Gap of a valence-bond solid of spins 3/2 and 1

An infinite chain repeats the sites A, B, C, of spins 3/2, 1, 3/2. H = Σhᵢ has P(5/2) on AB, P(5/2) on BC and P(2) + P(3) on CA, where P(J) projects two neighbours on total spin J. Bound the bulk gap Δ.

All bounds are rounded outwards (lower ones down, upper ones up). The percentage width comes from the printed bounds, as does the percentage after “at least”, which is rounded down.

The ground state Ω has n = 1, 1, 2 spin-½ singlets on AB, BC, CA, which caps J at 3/2, 3/2, 1, and is unique by the AKLT argument. With x = Sᵢ·Sᵢ₊₁:
AB, BC: J = 1/2, 3/2, 5/2 has x = −5/2, −1, 3/2, so h = (2x + 5)(x + 1)/20
CA: J = 0, 1, 2, 3 has x = −15/4, −11/4, −3/4, 9/4, so h = −(4x + 15)(4x + 11)(x − 3)/360

Upper bounds. The single mode ΣuᵢSᵢᶻΩ is orthogonal to Ω. Sᵢᶻ raises a bond's total spin J by at most 1, so the bond costs K|uᵢ − uᵢ₊₁|², with K the product of the top J's probability, the mean squared matrix element and the first penalty. Correlations are ⟨SᵢᶻSⱼᶻ⟩ = (Sᵢ+1)(Sⱼ+1)/3 times −n/(n+2) for each bond between.
bond | J: probability | squared element | K | −n/(n+2)
AB | 1/2: 4/9, 3/2: 5/9 | 3/2 → 5/2: 3/10 | 1/6 | −1/3
BC | 1/2: 4/9, 3/2: 5/9 | 3/2 → 5/2: 3/10 | 1/6 | −1/3
CA | 0: 3/8, 1: 5/8 | 1 → 2: 2/3 | 5/12 | −1/2
For uᵢ = (−1)ⁱ a cell has energy 3 and squared norm 512/51, so Δ ≤ 153/512. Multiplying uᵢ by 1, 2, 1 on A, B, C changes these to 14/3 and 818/51, so Δ ≤ 119/409. Optimizing a plane wave that alters Ω's matrix-product tensors on 1, 2, 3, 4 sites (9, 30, 108, 336 parameters, 0.4 s) gives Δ ≤ 0.29092, 0.2661, 0.26502, 0.26492 at a phase per cell of π. On 3 sites, waves with Sᶻ = 0, 1, 2 give 0.26502, 0.26502, 0.644.

On three sites the penalized spins of the two bonds overlap by 6j symbols. The lowest sectors of h₁ + h₂ with several states in which both bonds can be penalized:
sites | total spin | bond spins | overlaps | least nonzero level
ABC | 1 | 5/2 × 5/2 | [[1/10]] | 9/10
ABC | 2 | 5/2 × 5/2 | [[3/10]] | 7/10
ABC | 3 | 5/2 × 5/2 | [[3/5]] | 2/5
BCA | 1 | 5/2 × 2 | [[√5/10]] | 20E² − 40E + 19 = 0, E = (10 − √5)/10
BCA | 2 | 5/2 × 2,3 | [[√35/10,√2/10]] | (E − 1)(100E² − 200E + 63) = 0, E = (10 − √37)/10
BCA | 3 | 5/2 × 2,3 | [[2√5/5,√5/5]] | 1
CAB has the same least levels as BCA.
Over all sectors, listed or not, the nonzero levels are at least 2/5 on ABC; 0.3917 on BCA and CAB. As H² ≥ Σ(hᵢ + hᵢ₊₁)² − Σhᵢ², and h² is at most its largest weight times h, H² ≥ γH holds with γ, set by CA, equal to 0.3917 + 0.3917 − 1, which is not positive.

Lower bounds. Let εₘ be the least nonzero level of m consecutive terms with open ends. Terms more than 1 apart commute, so their products are ≥ 0, and ‖h‖ ≤ 1. Squaring the block and adding its translates, as Knabe did, then gives Δ ≥ (mεₘ − 1)/(m − 1). Gosset and Mozgunov's weights j(m + 1 − j) on the terms give (28/27)(ε₆ − 3/28) at m = 6. More flexibly, a semidefinite program makes Σᵢⱼhᵢhⱼ/(m − |i − j|) − γΣhᵢ/m + Y⊗1 − 1⊗Y ≥ 0 on the block, where Y acts on the excited states of m − 1 terms, within each total spin. Over all translates Y cancels and only distant products are missing, so H² ≥ γH and Δ ≥ γ.
m | largest matrix | εₘ ≥ | its total spin and sites | Knabe | Gosset–Mozgunov | unknowns in Y | γ | seconds
2 | 3 | 0.3917 | 2, BCA | none | none | 4 | fails (≈ −0.21) | 0.03
3 | 9 | 0.3392 | 2, BCAB | 0.0088 | 0.0544 | 36 | 0.195 | 0.1
4 | 30 | 0.3167 | 5/2, ABCAB | 0.0889 | 0.138 | 336 | 0.2611 | 0.3
5 | 81 | 0.3094 | 2, BCABCA | 0.136 | 0.182 | 3247 | 0.26412 | 8
6 | 276 | 0.2932 | 2, BCABCAB | 0.151 | 0.192 | – | not run | 0.5

What mattered at m = 4. Each version of that inequality is limited by a worst block state (uncertified), whose products at distance 0, 1, … add up to about the best γ, in units of its energy. With Y = 0 it has 16, 34, 34, 16% of its energy on successive terms (averaged over degenerate states), whereas Y forces equal shares, on average over where the block starts.
version | % of its energy in the leading parts of h | products by distance | γ
Y = 0 | CA(2): 37, AB(5/2): 31, BC(5/2): 31, CA(3): 1 | 1.000, −0.960, 0.085, 0.001 | 0.126
no products beyond distance 1 | CA(2): 33, AB(5/2): 33, BC(5/2): 33, CA(3): 1 | 1.0000, −0.9380 | 0.0620
full | CA(2): 36, AB(5/2): 32, BC(5/2): 32, CA(3): <1 | 1.000, −0.825, 0.084, 0.002 | 0.2611

So 0.26412 ≤ Δ ≤ 0.26492, a width of 0.30% of the upper bound. The bound from the best explicit u above is too high by at least 9.8%.